Raising a lower bound a few pairs of Majorana operators at a time: one B–N π bond and one N–H σ bond of iminoborane

Iminoborane (BH₂N, SMILES B=N). Bond lengths in Å: B–N 1.24; N–H4 0.99. We keep 4 electrons in 4 localized RHF/cc-pVDZ orbitals, and freeze the other 10. Filled in the mean field: 1 = σ(N–H4), 2 = π(B–N). Empty: 3 = π*(B–N), 4 = σ*(N–H4).

Let a_p and b_p remove an up and a down electron from orbital p, and E_pq = a_p†a_q + b_p†b_q. Then H = Σ h_pq E_pq + ½ Σ (pq|rs) (E_pq E_rs − δ_qr E_ps) is defined by these rounded integrals, with h_pq = h_qp and (pq|rs) = (qp|rs) = (rs|pq). Any others are set to zero. That can drop small repulsion integrals, apart from their mean field, which we add to h. With that and the rounding, this H is only a model of the active space. Energies are in millihartree.
h11 = −2585, h22 = −1903, h33 = −1223, h44 = −1458, h14 = −275, h23 = 386
(11|11) = 786, (11|22) = 490, (11|33) = 375, (11|44) = 696, (22|22) = 539, (22|33) = 447, (22|44) = 444, (33|33) = 466, (33|44) = 342, (44|44) = 691
(12|12) = 38, (13|13) = 24, (14|14) = 166, (23|23) = 114, (24|24) = 18, (34|34) = 14
(11|14) = 69, (11|23) = −157, (22|14) = 114, (22|23) = −102, (33|14) = 85, (33|23) = −7, (44|14) = 11, (44|23) = −137
(12|13) = −29, (12|24) = 21, (12|34) = −19, (13|24) = −17, (13|34) = 16, (14|23) = −52, (24|34) = −15

Number the spin orbitals so that c_p = a_p and c_(p+4) = b_p. Take the Majorana operators x_j = c_j† + c_j and w_j = c_j† − c_j, the second without its usual factor of i, to keep everything real. They all anticommute, and x_j† = x_j, w_j† = −w_j, x_j² = 1 and w_j² = −1. The occupation of spin orbital j is (1 − x_j w_j)/2. Then H is the average of this sum and its image under the exchange of up and down, j ↔ j + 4:
−3941.5 + 745 x1w1 + 54.5 x1w4 − 54.5 w1x4 + 337.5 x2w2 − 59.5 x2w3 + 59.5 w2x3 − 98 x3w3 − 270.5 x4w4 + 226 x1w1x2w2 − 64 x1w1x2w3 + 64 x1w1w2x3 + 175.5 x1w1x3w3 + 265 x1w1x4w4 + 196.5 x1w1x5w5 + 34.5 x1w4x5w5 − 34.5 w1x4x5w5 + 245 x1w1x6w6 − 78.5 x1w1x6w7 + 78.5 x1w1w6x7 + 187.5 x1w1x7w7 + 348 x1w1x8w8 + 46.5 x1x2w2w4 − 17.5 x1x2w3w4 + 16.5 x1w2x3w4 + x1w2w3x4 + 9.5 x1w2x5w6 − 14.5 x1w3x5w6 − 19 x1w2w5x6 + 14.5 w1x3x5w6 + 10.5 x1w2x6w8 − 10.5 x1w2w6x8 − 9.5 x1w2x7w8 + 9.5 x1w2w7x8 + 34.5 x1x3w3w4 + 6 x1w3x5w7 + 14.5 x1w3w5x6 − 12 x1w3w5x7 − 8.5 x1w3x6w8 + 8.5 x1w3w6x8 + 8 x1w3x7w8 − 8 x1w3w7x8 + 41.5 x1w4x5w8 − 83 x1w4w5x8 + 57 x1w4x6w6 − 26 x1w4x6w7 + 26 x1w4w6x7 + 42.5 x1w4x7w7 + 5.5 x1w4x8w8 − 46.5 w1x2w2x4 + w1x2x3w4 + 16.5 w1x2w3x4 + 9.5 w1x2w5x6 − 14.5 w1x3w5x6 − 10.5 w1x2x6w8 + 10.5 w1x2w6x8 + 9.5 w1x2x7w8 − 9.5 w1x2w7x8 − 17.5 w1w2x3x4 − 34.5 w1x3w3x4 + 6 w1x3w5x7 + 8.5 w1x3x6w8 − 8.5 w1x3w6x8 − 8 w1x3x7w8 + 8 w1x3w7x8 + 41.5 w1x4w5x8 − 57 w1x4x6w6 + 26 w1x4x6w7 − 26 w1x4w6x7 − 42.5 w1x4x7w7 − 5.5 w1x4x8w8 + 166.5 x2w2x3w3 + 213 x2w2x4w4 + 134.75 x2w2x6w6 − 51 x2w3x6w6 + 51 w2x3x6w6 + 223.5 x2w2x7w7 + 222 x2w2x8w8 − 61 x2w3x4w4 + 28.5 x2w3x6w7 − 57 x2w3w6x7 − 3.5 x2w3x7w7 − 68.5 x2w3x8w8 + 4.5 x2w4x6w8 − 9 x2w4w6x8 − 7.5 x2w4x7w8 + 7.5 x2w4w7x8 + 61 w2x3x4w4 + 28.5 w2x3w6x7 + 3.5 w2x3x7w7 + 68.5 w2x3x8w8 + 4.5 w2x4w6x8 + 7.5 w2x4x7w8 − 7.5 w2x4w7x8 + 164 x3w3x4w4 + 116.5 x3w3x7w7 + 171 x3w3x8w8 + 3.5 x3w4x7w8 − 7 x3w4w7x8 + 3.5 w3x4w7x8 + 172.75 x4w4x8w8

E₀ is the lowest energy of this finite-basis H for N↑ = 2 up and N↓ = 2 down electrons. ⟨H⟩ is linear in the moments, the expectation values of products of Majorana operators. As H is real, we can take the state to be real. Then products that are minus their own adjoint have moment zero, and so do those that change N↑ by an odd number. We also average the state over the exchange, so that images have the same moment. Minimizing ⟨H⟩ over all values of the moments that meet a chosen set of necessary conditions is a semidefinite program, and gives a lower bound (the moment or sum-of-squares hierarchy, or bootstrap).

The conditions that we impose are:
- Box bounds: every moment is within ±1.
- The square O†O has ⟨O†O⟩ ≥ 0 for every real combination O of the operators in a chosen basis, so that their moment matrix ⟨A†B⟩ is positive semidefinite. The basis can hold 1 and any product of two Majorana operators. The matrix has two blocks: mixed, for those that change N↑ by one, and same-spin, for the others. A moment enters the program when it first appears in H or in a condition, so a larger basis can bring new unknowns. So we test a candidate on the known part of its matrix, leaving out the operators whose products with it are new moments.
- Sum rules: ⟨(2N↑ − 4)P⟩ = ⟨(2N↓ − 4)P⟩ = 0 for every operator P that the basis can hold, where 2N↑ = 4 − x1w1 − x2w2 − x3w3 − x4w4 and 2N↓ = 4 − x5w5 − x6w6 − x7w7 − x8w8.

This H is small enough to diagonalize, so we do that first. To make a trial state, we take the main kets of the exact lowest state, and optimize and round their amplitudes. This trial state, which we don't normalize, gives an upper bound. Its kets give the occupations of the spin orbitals, whose creators stand in that order.
ψ = 200|11001100⟩ − 27|10101010⟩ − 16|01010101⟩ + 6|10101100⟩ + 6|11001010⟩ − 6|01011010⟩ − 6|10100101⟩ − 4|10010110⟩ − 4|01101001⟩ − 3|00111100⟩ − 3|11000011⟩ − 2|01100110⟩ − 2|10011001⟩ + 2|00110011⟩
Its energy is U ≈ −5800.567, and its correlation energy, counted from its first ket, is 34. By the gap we mean U minus the lower bound, and by a gain or loss a rise or fall of the lower bound. We also use E₀ to judge our progress and decide when to stop.

We start with these operators in the basis:
Block same-spin: 1, x1w1, x1x2, x1w2, x1x3, x1w3, x1x4, x1w4, w1x2, w1w2, w1x3, w1w3, w1x4, w1w4, x2w2, x2x3, x2w3, x2x4, x2w4, w2x3, w2w3, w2x4, w2w4, x3w3, x3x4, x3w4, w3x4, w3w4, x4w4
The bound is then −7224.

At each step we look for single operators or small groups that would rule out the current minimizer, and shortlist them, mainly by cheap estimates that use ψ. We try each candidate by solving again, and keep the one that raises the bound most per operator. Those that we show or work through are picked afterwards: the winner, and a sample that favours large gains and violations. Choices are made before rounding, and ties or very near ties are broken arbitrarily. Gains, losses and computed bounds follow from the rounded gaps, so a very small gain or loss shows as zero. Moments, matrix entries, weights and other diagnostics are each rounded from unrounded values, so they can disagree in the last digits, or show as zero when small. Numbers are computed in floating point unless they are called proved. Proved bounds are rounded outwards, and the windows between them come from the printed numbers, as do percentages. By the minimizer we mean the optimal moments, taken near their analytic centre if they aren't unique.

In tables, O combines the new operators, and perhaps some already in the basis, so that its square has a negative average at the minimizer.

Steps 1 to 6, showing only what we keep:
step | gap | add | O | ⟨O†O⟩ | in ψ | gain
1 | 1423 | x7w7 | x4w4 − x7w7 + 0.6 x1w1 − 0.6 x3w3 | −3.3 | 1.5 | 408
2 | 1015 | x8w8 | x1w1 + x4w4 + x8w8 | −3.0 | 1.0 | 234
3 | 781 | x5w8 | x1w1 − x2w2 − x5w8 | −3.0 | 1.1 | 184
4 | 597 | x6w7 | x1w1 − x2w2 − x6w7 | −2.9 | 1.1 | 125
5 | 472 | w5x6 | w5x6 + 0.8 x3w4 − 0.8 w3x4 − 0.5 x1w2 | −2.9 | 1.3 | 91
6 | 381 | x5w6 | x3w4 − w3x4 − x5w6 | −2.9 | 1.1 | 83

The dual solution is a certificate: it writes ⟨H⟩ as the bound plus nonnegative terms, such as weighted squares. A term's slack is its value in ψ, so the slacks add up to the gap and show where the bound, or ψ, falls short. In a tight certificate, an operator's square can therefore have a large weight only if the operator nearly annihilates ψ. A certificate's split into squares isn't unique, so squares that we quote in different places can come from different splits.

Step 7. The gap is 298.1. We try 20 candidates, and show 10.
Terms with most slack, taking at most one from each block: 42(1 + ⟨w1x4w5x8⟩) has 35; 27(1 + ⟨x1w1w6x7⟩) has 26.
(a) The minimizer has ⟨w1x4x6w6⟩ = 1 (0.00 in ψ; coefficient −57 in ⟨H⟩, counting every term with this moment), ⟨w1x4x5w5⟩ = −1 (0.00 in ψ; coefficient −34.5 in ⟨H⟩) and ⟨x1w1x2w2⟩ = 0.93. For O = x1w1 − x2w2 + w5x8,
⟨O†O⟩ = 3 − 2⟨x1w1x2w2⟩ + 2⟨w1x4x5w5⟩ − 2⟨w1x4x6w6⟩ = 3.00 − 1.86 − 2.00 − 2.00 = −2.86, against 1.1 in ψ.
Adding w5x8 would bring in 6 new moments, and constrain ⟨w1x4w5x8⟩, ⟨w1x4w6x7⟩, ⟨w1x4x6w6⟩ and ⟨w1x4x5w5⟩, whose box-bound terms have slack 35 + 25 + 18 + 4 = 82. It gains 78.3.
(b) The minimizer has ⟨w2x3x6w6⟩ = 1.00 (−0.07 in ψ; coefficient 51 in ⟨H⟩) and ⟨w2x3w6x7⟩ = −1 (−0.26 in ψ; coefficient 28.5 in ⟨H⟩). For O = w2x7 + 0.7 x2w6 + 0.7 x3w6,
⟨O†O⟩ = 1.98 − 1.4⟨w2x3x6w6⟩ + 1.4⟨w2x3w6x7⟩ = 1.98 − 1.40 − 1.40 = −0.82, against 1.7 in ψ.
Adding x2w6, w2x7 and x3w6 would constrain ⟨w2x3w6x7⟩, whose box-bound term has slack 21. They gain 12.7.
Gains from other candidates: x5w7 → 48.1; w5x7 → 48.1; w5x7 and x6w8 → 83.7; x6w8 → 42.8; w6x7 → 68.8; x7w8 → 38.9; x7w8 and w7x8 → 76.0; w7x8 → 38.9.
We keep w5x8.

Step 8. The gap is 219.8. We try 19 candidates.
Terms with most slack: 27(1 + ⟨x1w1w6x7⟩) has 26; 29(1 + ⟨w2x3w6x7⟩) has 21.
The off-diagonal moments that lower the minimizer's energy most, relative to ψ, are ⟨x1w1w6x7⟩ = −1 (−0.05 in ψ; coefficient 78.5 in ⟨H⟩), ⟨w2x3w6x7⟩ = −1 (−0.26 in ψ; coefficient 28.5 in ⟨H⟩) and ⟨x1w3w5x7⟩ = 1 (0.02 in ψ; coefficient −12 in ⟨H⟩).
As a check, we then solve for each operator not yet in block same-spin, with these gains: x5w5 → 40.5; x5x6 → 0.0; x5x7 → 0.0; x5w7 → 47.9; x5x8 → 1.6; w5w6 → 0.0; w5x7 → 47.8; w5w7 → 0.0; w5w8 → 1.6; x6w6 → 40.5; x6x7 → 0.4; x6x8 → 0.0; x6w8 → 42.5; w6x7 → 45.1; w6w7 → 0.4; w6x8 → 42.4; w6w8 → 0.0; x7x8 → 0.0; x7w8 → 38.8; w7x8 → 38.7; w7w8 → 0.0.
The best of these is also the best of our candidates. We keep x5w7.

Step 9. The gap is 171.9. We try 19 candidates, and show 9.
(a) The minimizer has ⟨w1x3x7w8⟩ = 1 (0.00 in ψ; coefficient −8 in ⟨H⟩), ⟨w1x3w7x8⟩ = −1 (0.00 in ψ; coefficient 8 in ⟨H⟩) and ⟨x3w3x4w4⟩ = 0.92. For O = x3w4 − w3x4 − w5x7,
⟨O†O⟩ = 3 − 2⟨x3w3x4w4⟩ − 2⟨w1x3x7w8⟩ + 2⟨w1x3w7x8⟩ = 3.00 − 1.84 − 2.00 − 2.00 = −2.84, against 1.1 in ψ.
Adding w5x7 would bring in the new moment ⟨w1x3w6x7⟩, and constrain ⟨w1x3x6w8⟩, ⟨w1x3w6x8⟩, ⟨w1x3x7w8⟩, ⟨w1x3w7x8⟩ and ⟨w1x3w5x7⟩, whose box-bound terms have slack 8 + 8 + 8 + 8 + 6 = 38. It gains 34.8.
(b) The minimizer has ⟨w2x3x6w6⟩ = 0.98 (−0.07 in ψ; coefficient 51 in ⟨H⟩), ⟨x1w1w6x7⟩ = −1 (−0.05 in ψ; coefficient 78.5 in ⟨H⟩) and ⟨x1w1x2w2⟩ = 0.92. For O = x1w1 − x2w2 + w6x7,
⟨O†O⟩ = 3 − 2⟨x1w1x2w2⟩ + 2⟨x1w1w6x7⟩ − 2⟨w2x3x6w6⟩ = 3.00 − 1.84 − 2.00 − 1.96 = −2.80, against 1.1 in ψ.
Adding w6x7 would bring in 5 new moments, and constrain ⟨x1w1w6x7⟩ and ⟨w2x3w6x7⟩, whose box-bound terms have slack 26 + 21 = 47. It gains 45.2.
Gains from other candidates: x5w5 → 40.7; x6w6 → 40.7; x6w8, x7w8 and w7x8 → 81.0; x6w8 and w7x8 → 60.6; w6x8 → 35.3; x7w8 → 31.7; w2w6, x3x6 and x3x7 → 12.4.
We keep w6x7.

Step 10. The gap is 126.7. We try 17 candidates, and show 8.
Terms with most slack: the square of x1w1 − 0.93 x7w7 − 0.85 x2w3 + 2.55 + … with weight 29 has 10; 9.0(1 − ⟨x2w4w6x8⟩) has 9; 8.5(1 + ⟨w1x3x6w8⟩) has 8.
(a) The minimizer has ⟨x2w4x7w8⟩ = 1 (0.00 in ψ; coefficient −7.5 in ⟨H⟩), ⟨x2w4w7x8⟩ = −1 (0.00 in ψ; coefficient 7.5 in ⟨H⟩) and ⟨x3w3x4w4⟩ = 0.91. For O = x3w4 − w3x4 − x6w8,
⟨O†O⟩ = 3 − 2⟨x3w3x4w4⟩ − 2⟨x2w4x7w8⟩ + 2⟨x2w4w7x8⟩ = 3.00 − 1.82 − 2.00 − 2.00 = −2.82, against 1.1 in ψ.
Adding x6w8 would constrain ⟨x2w4w6x8⟩, ⟨w1x3x6w8⟩, ⟨x2w4x7w8⟩, ⟨x2w4w7x8⟩ and ⟨x2w4x6w8⟩, whose box-bound terms have slack 9 + 8 + 8 + 8 + 4 = 37. It gains 35.9.
(b) The minimizer has ⟨w1x3x7w8⟩ = 1 (0.00 in ψ; coefficient −8 in ⟨H⟩) and ⟨w1x3w7x8⟩ = −1 (0.00 in ψ; coefficient 8 in ⟨H⟩). For O = x3w4 − w3x4 − w5x7,
⟨O†O⟩ = 3 − 2⟨x3w3x4w4⟩ − 2⟨w1x3x7w8⟩ + 2⟨w1x3w7x8⟩ = 3.00 − 1.82 − 2.00 − 2.00 = −2.82, against 1.1 in ψ.
Adding w5x7 would constrain ⟨w1x3x6w8⟩, ⟨w1x3w6x8⟩, ⟨w1x3x7w8⟩, ⟨w1x3w7x8⟩ and ⟨w1x3w5x7⟩, whose box-bound terms have slack 8 + 8 + 8 + 8 + 6 = 38. It gains 34.7.
Gains from other candidates: w5x7 and w7x8 → 59.2; w6x8 → 35.5; w6x8 and x7w8 → 60.4; x7w8 → 31.6; w7x8 → 31.8; x1w8, w1w8 and x3x7 → 5.8.
We keep x6w8.

Step 11. The gap is 90.8. We try 15 candidates, and show 7.
Terms with most slack: the square of x1w1 + w2x3 − 0.92 x7w7 + 2.52 + … with weight 30 has 10; 8.5(1 − ⟨w1x3w6x8⟩) has 8.
(a) The minimizer has ⟨w1x3x7w8⟩ = 1 (0.00 in ψ; coefficient −8 in ⟨H⟩), ⟨w1x3w7x8⟩ = −1 (0.00 in ψ; coefficient 8 in ⟨H⟩) and ⟨x3w3x4w4⟩ = 0.91. For O = x3w4 − w3x4 − w5x7,
⟨O†O⟩ = 3 − 2⟨x3w3x4w4⟩ − 2⟨w1x3x7w8⟩ + 2⟨w1x3w7x8⟩ = 3.00 − 1.82 − 2.00 − 2.00 = −2.82, against 1.1 in ψ.
Adding w5x7 would constrain ⟨w1x3w6x8⟩, ⟨w1x3x7w8⟩, ⟨w1x3w7x8⟩ and ⟨w1x3w5x7⟩, whose box-bound terms have slack 8 + 8 + 8 + 6 = 30. It gains 28.3.
(b) The minimizer has ⟨w2x4x7w8⟩ = −1 (0.00 in ψ; coefficient 7.5 in ⟨H⟩) and ⟨w2x4w7x8⟩ = 1 (0.00 in ψ; coefficient −7.5 in ⟨H⟩). For O = x3w4 − w3x4 + w6x8,
⟨O†O⟩ = 3 − 2⟨x3w3x4w4⟩ + 2⟨w2x4x7w8⟩ − 2⟨w2x4w7x8⟩ = 3.00 − 1.82 − 2.00 − 2.00 = −2.82, against 1.1 in ψ.
Adding w6x8 would constrain ⟨w1x3w6x8⟩, ⟨w2x4x7w8⟩, ⟨w2x4w7x8⟩ and ⟨w2x4w6x8⟩, whose box-bound terms have slack 8 + 8 + 8 + 4 = 28. It gains 25.9.
Gains from other candidates: w5x7, w6x8 and x7w8 → 57.2; w5x7, w6x8 and w7x8 → 57.2; w6x8, x7w8 and w7x8 → 56.8; x7w8 → 24.8; w1x8, w1w8 and x3w7 → 5.7.
We keep w5x7.

Step 12. The gap is 62.5. We try 18 candidates, and show 9.
Terms with most slack: the square of w2x3 − 0.95 x3w3 − 0.86 x7w7 + 2.4 + … with weight 32 has 10; 7.5(1 + ⟨w2x4x7w8⟩) has 8.
(a) The minimizer has ⟨x3w4x7w8⟩ = −1 (0.01 in ψ; coefficient 3.5 in ⟨H⟩), ⟨x3w4w7x8⟩ = 1 (−0.01 in ψ; coefficient −7 in ⟨H⟩) and ⟨x3w3x4w4⟩ = 0.90. For O = x3w4 − w3x4 + x7w8,
⟨O†O⟩ = 3 − 2⟨x3w3x4w4⟩ + 2⟨x3w4x7w8⟩ − 2⟨x3w4w7x8⟩ = 3.00 − 1.80 − 2.00 − 2.00 = −2.80, against 1.1 in ψ.
Adding x7w8 would constrain ⟨w2x4x7w8⟩, ⟨x3w4w7x8⟩ and ⟨x3w4x7w8⟩, whose box-bound terms have slack 8 + 7 + 4 = 19. It gains 17.2.
(b) The minimizer has ⟨w2x4x7w8⟩ = −1 (0.00 in ψ; coefficient 7.5 in ⟨H⟩) and ⟨w2x4w7x8⟩ = 1 (0.00 in ψ; coefficient −7.5 in ⟨H⟩). For O = x3w4 − w3x4 + w6x8,
⟨O†O⟩ = 3 − 2⟨x3w3x4w4⟩ + 2⟨w2x4x7w8⟩ − 2⟨w2x4w7x8⟩ = 3.00 − 1.80 − 2.00 − 2.00 = −2.80, against 1.1 in ψ.
Adding w6x8 would constrain ⟨w2x4x7w8⟩, ⟨w2x4w7x8⟩ and ⟨w2x4w6x8⟩, whose box-bound terms have slack 8 + 8 + 4 = 20. It gains 18.9.
Gains from other candidates: x5w5 → 16.9; x5w5 and x6w6 → 16.9; x6w6 → 16.9; x7w8 and w7x8 → 29.9; w7x8 → 16.9; w2x8, w2w8 and x4x7 → 5.4; w2x8, w2w8 and x4w7 → 5.4.
We keep w6x8.

Step 13. The gap is 43.6. We try 14 candidates, and show 9.
Terms with most slack: the square of x7w7 − 0.99 x1w1 + 0.98 x3w3 − 2.77 + … with weight 25 has 10; 7.0(1 − ⟨x3w4w7x8⟩) has 7; 86(1 − ⟨x1w1x6w6⟩) has 4.4.
(a) The minimizer has ⟨x3w4x7w8⟩ = −1 (0.01 in ψ; coefficient 3.5 in ⟨H⟩), ⟨x3w4w7x8⟩ = 1 (−0.01 in ψ; coefficient −7 in ⟨H⟩) and ⟨x3w3x4w4⟩ = 0.90. For O = x3w4 − w3x4 + x7w8,
⟨O†O⟩ = 3 − 2⟨x3w3x4w4⟩ + 2⟨x3w4x7w8⟩ − 2⟨x3w4w7x8⟩ = 3.00 − 1.80 − 2.00 − 2.00 = −2.80, against 1.1 in ψ.
Adding x7w8 would constrain ⟨x3w4w7x8⟩ and ⟨x3w4x7w8⟩, whose box-bound terms have slack 7.0 + 3.5 = 10.5. It gains 10.0.
(b) The minimizer has ⟨x1w1x5w5⟩ = 0.61 (0.99 in ψ), ⟨x2w2x8w8⟩ = −0.72 (−0.95 in ψ), ⟨x1w1x2w2⟩ = 0.90, ⟨x1w1x4w4⟩ = −1, ⟨x1w1x6w6⟩ = 1 and ⟨x1w1x8w8⟩ = −0.89. For O = x5w5 − 0.8 x2w2 + 0.8 x8w8 + 0.7 x1w1,
⟨O†O⟩ = 2.77 − 1.6⟨x1w1x6w6⟩ + 1.6⟨x1w1x4w4⟩ + 1.4⟨x1w1x5w5⟩ − 1.28⟨x2w2x8w8⟩ − 1.12⟨x1w1x2w2⟩ + 1.12⟨x1w1x8w8⟩ = 2.77 (diagonal) − 3.43 (cross terms) = −0.66, against 0.087 in ψ.
Adding x5w5 would constrain ⟨x1w1x6w6⟩, whose box-bound term has slack 4.4. It gains 16.7.
Gains from other candidates: w5w7, x6x8 and w6w8 → 0.5; x6w6 → 16.7; w6w8 → 0.2; x7w8 and w7x8 → 14.7; w7x8 → 10.0; x3x8, x3w8 and w4w7 → 5.0; x3x8, x4w7 and w4w7 → 5.0.
We keep x5w5. To see why x5w5 and x8w8 go together, note that x5w5|11001100⟩ = −x8w8|11001100⟩. So this ket of ψ is annihilated by x5w5 + x8w8. Its square averages to 0.004 in ψ, against 1.0 for x5w5 alone. The new certificate has x5w5 in the square of x5w5 + 0.88 x8w8 − 0.79 x3w3 − 0.22 x2w3 + …, with weight 55, and its cross terms with x5w5 supply −24 of the coefficient −78.5 of ⟨x1w1x6w7⟩ in ⟨H⟩.

Step 14. The gap is 26.93. We try 13 candidates, and show 8.
Off the diagonal, the energy is lowered most by ⟨x3w4w7x8⟩ = 1 (−0.01 in ψ; coefficient −7 in ⟨H⟩), ⟨x2w3w6x7⟩ = 0.34 (0.26 in ψ; coefficient −57 in ⟨H⟩) and ⟨x1w4w5x8⟩ = 0.21 (0.16 in ψ; coefficient −83 in ⟨H⟩).
add | O | ⟨O†O⟩ | in ψ | gain
x6x8 | x6w8 − 0.9 x6x8 − 0.8 x3w4 + 0.8 w3x4 | −0.13 | 0.11 | 0.25
w6w8 | w6x8 − 0.9 w6w8 + 0.8 x3w4 − 0.8 w3x4 | −0.13 | 0.11 | 0.25
x7w8 | x3w4 − w3x4 + x7w8 | −2.9 | 1.1 | 10.29
x7w8, w7x8 | x3w4 − w3x4 + x7w8 − w7x8 | −7.7 | 0.27 | 14.53
w7x8 | x3w4 − w3x4 − w7x8 | −2.9 | 1.1 | 10.29
x3w7, x4x8, w4x8 | w4x8 + 0.7 x3w7 − 0.7 x4x8 | −0.79 | 0.61 | 5.43
x3x8, x3w8, w4w7 | x3x8 − 0.7 x3w8 + 0.7 w4w7 | −0.79 | 0.61 | 5.43
x3x8, x4w7, w4w7 | w4w7 + 0.7 x3x8 − 0.7 x4w7 | −0.79 | 0.61 | 5.43
We keep x7w8.

Step 15. The gap is 16.64. We try 14 candidates, and show 6.
(a) The minimizer has ⟨w3x4w7x8⟩ = −1 (0.01 in ψ; coefficient 3.5 in ⟨H⟩), ⟨x3w3x4w4⟩ = 0.96 and ⟨x3w4w7x8⟩ = 0.19. For O = w7x8 + 0.8 w3x4 − 0.7 x7w8,
⟨O†O⟩ = 2.13 + 1.6⟨w3x4w7x8⟩ − 1.4⟨x3w3x4w4⟩ − 1.12⟨x3w4w7x8⟩ = 2.13 − 1.60 − 1.34 − 0.21 = −1.02, against 0.82 in ψ.
Adding w7x8 gains 4.24.
(b) The minimizer has ⟨x3w3⟩ = 0.94. For O = w3x8 − 0.7 x3x8 + 0.7 x4w7,
⟨O†O⟩ = 1.98 − 1.4⟨x3w3⟩ + 1.4⟨w3x4w7x8⟩ = 1.98 − 1.32 − 1.40 = −0.74, against 0.65 in ψ.
Adding x3x8, w3x8 and x4w7 gains 2.29.
Gains from other candidates: x3w7, w3w7 and x4x8 → 2.29; w3w7, x4x8 and w4x8 → 2.70; w3x8, w3w8 and x4w7 → 2.70; w3x8, x4w7 and w4w7 → 2.70.
We keep w7x8.

Step 16. The gap is 12.40.
Terms with most slack: the square of x2w3 − w2x3 − 0.95 x2x3 − 1.49 + … with weight 25 has 4.0.
Off the diagonal, the energy is lowered most by ⟨x1w4w5x8⟩ = 0.21 (0.16 in ψ; coefficient −83 in ⟨H⟩), ⟨x2w3w6x7⟩ = 0.33 (0.26 in ψ; coefficient −57 in ⟨H⟩) and ⟨x1w4x5w8⟩ = −0.21 (−0.16 in ψ; coefficient 41.5 in ⟨H⟩).
We find no single operator or small group that rules out the minimizer.
A larger group can help where its members can't. So when progress is slow, we may also add many of a block's operators at once, and repeatedly drop those that the certificate needs least. Of the groups along the way that are small enough for one step (never over 14) and keep over 15% of the gain that the pruning starts with, we take the one that gains most per operator. Blocks that lack fewer than four operators are left out. A dash means that the operators added gain too little to be worth pruning, or that pruning left no such group. In block mixed the pruning starts from only 40 of the missing operators.
block | missing operators | gain from all | group left by pruning | its gain | per operator
same-spin | 13 | 0.00 | – | – | –
mixed | 64 | 8.85 | x2w7, w2x7, w2w7, x3x6 | 3.78 | 0.95
We keep x2w7, w2x7, w2w7 and x3x6.

Step 17. The gap is 8.62. We try 13 candidates, and show 8.
Terms with most slack: the square of x1w2 − w1x2 + 0.98 x1x3 − 0.98 w1w3 + … with weight 16 has 3.0; the square of w2w7 + 0.49 x2w7 − 0.49 w2x7 + 0.28 x3x6 with weight 82 has 0.7.
Off the diagonal, the energy is lowered most by ⟨x1w4w5x8⟩ = 0.21 (0.16 in ψ; coefficient −83 in ⟨H⟩), ⟨x2w3x6w6⟩ = 0.11 (0.07 in ψ; coefficient −51 in ⟨H⟩), ⟨w2x3x6w6⟩ = −0.11 (−0.07 in ψ; coefficient 51 in ⟨H⟩) and ⟨x1w4x5w8⟩ = −0.21 (−0.16 in ψ; coefficient 41.5 in ⟨H⟩).
add | O | ⟨O†O⟩ | in ψ | gain
x2x6 | w2w7 − 0.5 w2x7 + 0.44 x2w7 + 0.3 x3x6 − 0.08 x2x6 | −0.0054 | 0.0093 | 0.50
x2w6, w2x6 | w2w7 + 0.5 x2w7 − 0.5 w2x7 + 0.3 x2w6 − 0.3 w2x6 + 0.26 x3x6 | −0.011 | 0.0092 | 0.72
w2x6, w2w6 | w2w7 + 0.6 x2w7 − 0.4 w2x6 − 0.4 w2w6 − 0.4 w2x7 + 0.3 x3x6 | −0.017 | 0.013 | 0.95
w2x6, x3x7, x3w7 | w2x7 − w2w7 − x3x7 + x3w7 + 0.2 w2x6 − 0.2 x3x6 | −0.085 | 0.015 | 1.03
x3x7 | w2w7 + 0.5 x2w7 − 0.44 w2x7 + 0.3 x3x6 + 0.08 x3x7 | −0.0054 | 0.0093 | 0.50
x3w7, w3w7 | w2w7 − 0.6 w2x7 + 0.4 x2w7 − 0.4 x3w7 + 0.4 w3w7 + 0.3 x3x6 | −0.017 | 0.013 | 0.95
w3x7 | w2w7 + 0.54 x2w7 − 0.43 w2x7 + 0.3 x3x6 + 0.06 w3x7 | −0.0027 | 0.0088 | 0.24
w3w7 | w2w7 + 0.5 x2w7 − 0.46 w2x7 + 0.3 x3x6 + 0.06 w3w7 | −0.0032 | 0.0076 | 0.25
We keep x2x6.

Step 18. The gap is 8.12. We try 12 candidates, and show 5.
add | O | ⟨O†O⟩ | in ψ | gain
x2w6 | w2w7 + 0.6 x2w7 − 0.37 w2x7 − 0.3 x2x6 + 0.28 x3x6 − 0.24 x2w6 | −0.0043 | 0.0081 | 0.37
w2x6 | x2w7 + w2w7 − 0.6 x2x6 − 0.6 w2x6 + 0.2 x3x6 | −0.025 | 0.020 | 0.53
w2x6, x3w7 | x2x6 − x2w7 + w2x6 − w2w7 − 0.2 x3x6 + 0.2 x3w7 | −0.073 | 0.015 | 0.53
w2w6 | w2w7 − 0.5 w2x7 + 0.45 x2w7 − 0.3 x2x6 + 0.26 w2w6 + 0.25 x3x6 | −0.0047 | 0.0068 | 0.29
w3x7 | w2w7 + 0.5 x2w7 − 0.47 w2x7 + 0.28 x3x6 − 0.06 x2x6 + 0.04 w3x7 | −0.0015 | 0.0059 | 0.14
We keep w2x6. The new certificate has w2x6 in the square of w2w7 − 0.48 w2x7 + 0.48 x2w7 − 0.12 w2x6 + …, with weight 100, and its cross terms with w2x6 supply −23 of the coefficient −59.5 of ⟨x2w3⟩ in ⟨H⟩.

Step 19. The gap is 7.59. We try 28 candidates, and show 5.
Gains from some candidates: x1w5, w1x5 and w1w5 → 0.00; w1x5, x3w7 and w3w7 → 0.59; w1w5, x3x7 and x3w7 → 0.51; x3w7, w3w7 and w4x8 → 0.01; x4x8, x4w8 and w4w8 → 0.45.
We again add many operators at once and prune them. In block mixed the pruning starts from only 40 of the missing operators.
block | missing operators | gain from all | group left by pruning | its gain | per operator
same-spin | 13 | 0.00 | – | – | –
mixed | 58 | 4.04 | x1w5, x3x7, w3x7, w3w7 | 0.81 | 0.20
We keep x1w5, x3x7, w3x7 and w3w7.

Step 20. The gap is 6.78. We try 25 candidates, and show 7.
The minimizer has ⟨x1w1x5w5⟩ = 0.92 (0.99 in ψ), ⟨x1w4x5w8⟩ = −0.20 (−0.16 in ψ; coefficient 41.5 in ⟨H⟩) and ⟨x1w1⟩ = −0.978. For O = x1x5 + 0.5 x1w5 + 0.5 w1x5 + 0.2 w4w8,
⟨O†O⟩ = 1.54 + 2⟨x1w1⟩ + 0.4⟨x1w4x5w8⟩ + 0.5⟨x1w1x5w5⟩ = 1.540 − 1.956 − 0.080 + 0.460 = −0.036, against 0.0061 in ψ.
Adding x1x5, w1x5 and w4w8 would bring in 8 new moments. They gain 1.63, and separately they gain 0.00, 0.00 and 0.00.
Gains from other candidates: x6x7 → 0.24; x1x5, w1w5 and w4x8 → 1.56; w1x5, w1w5 and x4x8 → 1.57; x4x8 → 0.00; x4w8 → 0.06; x4w8 and w4w8 → 0.06.
We keep x1x5, w1x5 and w4w8. Note that x1x5|11001100⟩ = −w1x5|11001100⟩. So this ket of ψ is annihilated by x1x5 + w1x5. Its square averages to 0.032 in ψ, against 1.0 for x1x5 alone. The new certificate has x1x5 in the square of x1x5 + 0.53 w1x5 + 0.46 x1w5 + 0.18 w4w8 + …, with weight 64, and its cross terms with x1x5 supply 23 of the coefficient 41.5 of ⟨x1w4x5w8⟩ in ⟨H⟩.

Step 21. The gap is 5.15. We try 44 candidates, and show 6.
Off the diagonal, the energy is lowered most by ⟨x1w4w5x8⟩ = 0.185 (0.156 in ψ; coefficient −83 in ⟨H⟩), ⟨w1x4w5x8⟩ = −0.185 (−0.156 in ψ; coefficient 41.5 in ⟨H⟩), ⟨x1w4x5w8⟩ = −0.185 (−0.156 in ψ; coefficient 41.5 in ⟨H⟩) and ⟨x2w3w6x7⟩ = 0.273 (0.260 in ψ; coefficient −57 in ⟨H⟩).
Gains from some candidates: w6w7 → 0.13; w1w5 → 0.01; x2x7 and w4w5 → 0.09; w2w6 → 0.02; x3w7 → 0.15; x4w8 → 0.01.
We again add many operators at once and prune them. In block mixed the pruning starts from only 40 of the missing operators.
block | missing operators | gain from all | group left by pruning | its gain | per operator
same-spin | 13 | 0.18 | – | – | –
mixed | 51 | 1.60 | w1w5, w1w8, x3w6, x3w7, w3x6, x4x8, x4w8 | 0.89 | 0.13
We keep x3w7.

Steps 22 and 23, showing only what we keep:
step | gap | add | O | ⟨O†O⟩ | in ψ | gain
22 | 5.00 | w4x5 | x2w7 + w2w7 + 0.3 x3x6 − 0.11 w4x5 + 0.07 x3w7 | −0.0060 | 0.014 | 0.21
23 | 4.79 | x6x7 | (no short one found with round coefficients and a sizeable violation) | – | – | 0.15

Step 24. The gap is 4.64. We try 33 candidates, and show 5.
Terms with most slack: the square of x1x3 + 0.88 w1x3 − 0.88 x2x4 + 0.8 x1w2 + … with weight 12 has 1.3; the square of x2w7 + 0.97 w2w7 + 0.51 x1x5 + 0.27 w1x5 + … with weight 39 has 0.5.
Gains from some candidates: x5x7 → 0.06; w7w8 → 0.03; x2x7 → 0.11; x4w5 → 0.04; x4w8 → 0.04.
We again add many operators at once and prune them. In block mixed the pruning starts from only 40 of the missing operators.
block | missing operators | gain from all | group left by pruning | its gain | per operator
same-spin | 12 | 0.09 | – | – | –
mixed | 49 | 1.38 | w1w5, x2x7, w2w6, x4x5, x4w8 | 0.90 | 0.18
We keep w1w5, x2x7, w2w6, x4x5 and x4w8.

Step 25, showing only what we keep:
step | gap | add | O | ⟨O†O⟩ | in ψ | gain
25 | 3.74 | w5w8 | w1x4 + w5x8 + 0.84 x1x4 − 0.84 w5w8 + 0.1 x2x3 + 0.1 x6x7 | −0.0084 | 0.0065 | 0.12

At step 25 we also tried adding many operators at once and pruning them, but got no better small group. With 37 operators added, the bound is −5804.19 and the gap is 3.62. We stop here to keep the program small.

Gains from completing one block: same-spin → 0.21; mixed → 0.51.
Putting every allowed operator into the basis would leave a gap of 1.417.

To see which of the first 18 choices still matter, we take each out of the final basis in turn:
operators | gain when added | loss if removed now
x7w7 | 408 | 0.03
x8w8 | 234 | 2.73
x5w8 | 184 | 0.18
x6w7 | 125 | 0.07
w5x6 | 91 | 1.81
x5w6 | 83 | 1.49
w5x8 | 78.3 | 35.1
x5w7 | 47.9 | 0.06
w6x7 | 45.2 | 0.07
x6w8 | 35.9 | 0.03
w5x7 | 28.3 | 0.43
w6x8 | 18.9 | 4.66
x5w5 | 16.7 | 0.16
x7w8 | 10.29 | 0.67
w7x8 | 4.24 | 4.27
x2w7, w2x7, w2w7, x3x6 | 3.78 | 1.11
x2x6 | 0.50 | 0.47
w2x6 | 0.53 | 0.43

The sum-of-squares certificate for the conditions that we chose, rounded to rational numbers and verified in exact arithmetic, proves E₀ ≥ −5804.19. These are some of its main squares:
weight | operator | slack
101 | x1x4 + 0.87 w1x4 − 0.86 x1w4 − 0.65 w1w4 + … | 0.32
60 | x2w7 − 0.91 x2x7 + 0.34 w2w7 − 0.31 x2x6 + … | 0.31
48 | x1w5 + 0.79 x1x5 + 0.51 x4w8 − 0.3 w4w8 + … | 0.27
30 | w1w4 + 0.62 x1w4 − 0.58 w2w3 + 0.47 x2w2 + … | 0.08
21 | w4w8 − 0.87 x4w8 + 0.84 w1w5 + 0.6 w1x5 + … | 0.12
15 | x2w4 − x1w3 − 0.87 w1w3 − 0.84 x2x4 + … | 0.76
Note that x1x4|11001100⟩ = −w1x4|11001100⟩. So this ket of ψ is annihilated by x1x4 + w1x4. Its square averages to 0.032 in ψ, against 1.0 for x1x4 alone.
Note that x2w7|11001100⟩ = x2x7|11001100⟩. So this ket of ψ is annihilated by x2w7 − x2x7. Its square averages to 0.081 in ψ, against 1.0 for x2w7 alone.
Note that x1w5|11001100⟩ = −x1x5|11001100⟩. So this ket of ψ is annihilated by x1w5 + x1x5. Its square averages to 0.032 in ψ, against 1.0 for x1w5 alone.

With the trial state, we have proved −5804.19 ≤ E₀ ≤ −5800.56, a window of 3.63, or 11% of ψ's correlation energy. Our earlier diagonalization gave E₀ ≈ −5800.69, so the lower bound is off by 3.50 and the upper by 0.13.